Weighted clusters for the SU(4) Heisenberg model on the pendant-spin honeycomb lattice, J = (1, 1)

SU(4) spins, each with four colours, sit on the infinite honeycomb lattice with one extra site hanging from every site. Its 2D cell has four sites (A1, A2, B1, B2), and A2(−1,0) is A2 shifted by (−1,0) cells. Each cell's five bonds form two symmetry classes:
class 1, J₁ = 1: A1–A2, A1–A2(−1,0), A1–A2(0,−1) (making a connected net)
class 2, J₂ = 1: A1–B2, A2–B1 (to the pendant sites, making dimers)
H = Σ J Pᵢⱼ counts each bond once. Pᵢⱼ swaps two sites' colours. Bound the ground-state energy per site, e.

Bounds are rounded outwards (lower ones down, upper ones up), and a tiny safety margin can shift even round values. Gaps and percentages come from the printed numbers.

Let p₁, p₂ be the means of ⟨P⟩ over each class. Then e = 0.75 p₁ + 0.5 p₂. The contents of Young diagrams with at most four rows show p₂ ≥ −1 on a bond and 3p₁ + p₂ ≥ −3 on a four-arm star (A1, A2, B2, A2(−1,0), A2(0,−1)). Multiplying by 0.25 and 0.25 and summing gives e ≥ −1.0000.

Any state bounds e from above. These repeat a unit along the given cell vectors, perhaps with commuting or disjoint gates on top, so that interval arithmetic can evaluate them on the infinite lattice.
optimized unit | repeated by | e ≤
four unentangled spins | (1,0) (0,1) | 10⁻⁶
two 8-site clusters | (2,−4) (1,0) | −0.6518
one 8-site cluster joined by two 2-site gates | (1,0) (1,−2) | −0.6620

For Anderson's cluster bound, spread one cell's total couplings, 3 for p₁ and 2 for p₂, over the matching terms in a cluster, to make an operator W. Averaged over its symmetry copies, ⟨W⟩ = 4e in the ground state, so e ≥ λ/4 for its lowest eigenvalue λ. The weights can be tuned, and other terms added with weights that cancel over equivalent places, since neither changes that average. These are five of 21 clusters tried with tuned weights, each the best trade-off of bound and simplicity in its size range, except IV, picked as a weaker contrast:
I, A1 with its four neighbours: A1, B2, A2, A2(−1,0), A2(0,−1)
II, A1 with its four neighbours and two further sites: A1, A2, B2, A2(−1,0), A2(0,−1), B1(−1,0), B1(0,−1)
III, A1 with its four neighbours and three further sites: A1, B2, A2, A2(−1,0), A2(0,−1), B1, B1(−1,0), B1(0,−1)
IV, a class-1 bond with its six neighbours: A1, A2, B1, B2, A1(1,0), A1(0,1), A2(−1,0), A2(0,−1)
V, A1 with its four neighbours and five further sites: A1, A2, B2, A2(−1,0), A2(0,−1), B1, B1(−1,0), B1(0,−1), A1(1,−1), A1(−1,1)

The table has certified lower bounds on e, with the number of free weights in brackets. The gap is from a row's best bound to the best trial state's energy, relative to 0.9745, that state's depth below the infinite-temperature energy 0.3125.
cluster | sites | bonds by class | equal weights | tuned weights | added pair terms | added three-site terms | gap | seconds
I | 5 | 3+1 | −1.0001 | none free | none free | none free | 35% | <0.1
II | 7 | 3+3 | −0.9132 | −0.8807 (2) | −0.8415 (6) | −0.8360 (14) | 18% | 0.6
III | 8 | 3+4 | −0.8640 | −0.8581 (1) | −0.8247 (2) | −0.8182 (4) | 16% | 0.8
IV | 8 | 5+2 | −1.0778 | −0.9109 (1) | −0.8495 (3) | −0.8293 (6) | 17% | 0.5
V | 10 | 5+4 | −0.9543 | −0.8559 (4) | −0.7907 (15) | not run | 13% | 7
On V, tuned weights close 34% of the gap from −0.9543 and added pair terms 22%.

Number the sites of III from 1 to 8. Each row's terms share its weight evenly.
for | terms | equal weight | mean in a ground state of that W | tuned weight
p₁ | 1–3, 1–4, 1–5 | 3 | −0.717 | 3
p₂ | 1–2 | 0.5 | −0.273 | 0.55
p₂ | 3–6, 4–7, 5–8 | 1.5 | −0.779 | 1.45
Equal weights let p₂ be −0.779 on 3–6 but −0.273 on the equivalent 1–2. Tuning gives these two terms the weights 0.48 and 0.55, and both means become −0.819 in a mixture of the tuned W's lowest states. For the Young diagrams [3,2,2,1], [4,2,1,1], [3,3,1,1], [2,2,2,2], [5,1,1,1], W's lowest levels are −3.4325, −3.4324, −3.4322, −3.3529, −2.9613, and no other sector goes below the least of them. With these rounded weights, interval Cholesky factorization proves W ≥ −3.4326, so e ≥ −0.8582. The table's −0.8581 comes from a separate certificate, with the weights tuned to seven decimals.

That optimum still tells apart operators that the lattice makes equivalent. Added terms equalize the set below.
added terms | mean beforehand | weight
P on 1–6, 1–7, 1–8 | 0.025 | 0.5
P on 2–3, 2–4, 2–5 | −0.406 | −0.5
The three earlier weights are now 3, 1.4, 0.6. With this rounding, W ≥ −3.2994, so e ≥ −0.8249, a gain of 0.0333. The table's −0.8247 comes from a separate certificate, with the weights tuned to seven decimals.

The best lower bound is the table's entry for V with added pair terms, whose certificate isn't printed. So −0.7907 ≤ e ≤ −0.6620, which is 0.6620 to 0.7907 below the unentangled state's 0.
uncertified mean | optimum of cluster V | best trial state | difference × coefficient in e
p₁ | −0.4857 | −0.2489 | 0.1776
p₂ | −0.8528 | −0.9508 | −0.0490
The last column adds up to 0.1286, which differs from cluster V's gap of 0.1287 owing to rounding.

Retuning cluster III, without added terms, at other values of J₂ gives these bounds, beside its uncertified means:
J₂ | e ≥ | p₁ | p₂
0.25 | −0.7286 | −0.99 | 0.09
0.5 | −0.7277 | −0.94 | −0.10
0.75 | −0.7682 | −0.74 | −0.57
1.25 | −0.9653 | −0.55 | −0.89
1.5 | −1.0784 | −0.52 | −0.92
2 | −1.3131 | −0.48 | −0.95
Used as a trial state at another J₂, the original ground state has energy e + (0.5 p₂)(J₂ − 1), which can't be below that row's bound. Since e ≤ −0.6620, J₂ = 0.25 gives p₂ ≤ (−0.7286 + 0.6620)/(−0.375) ≤ 0.178.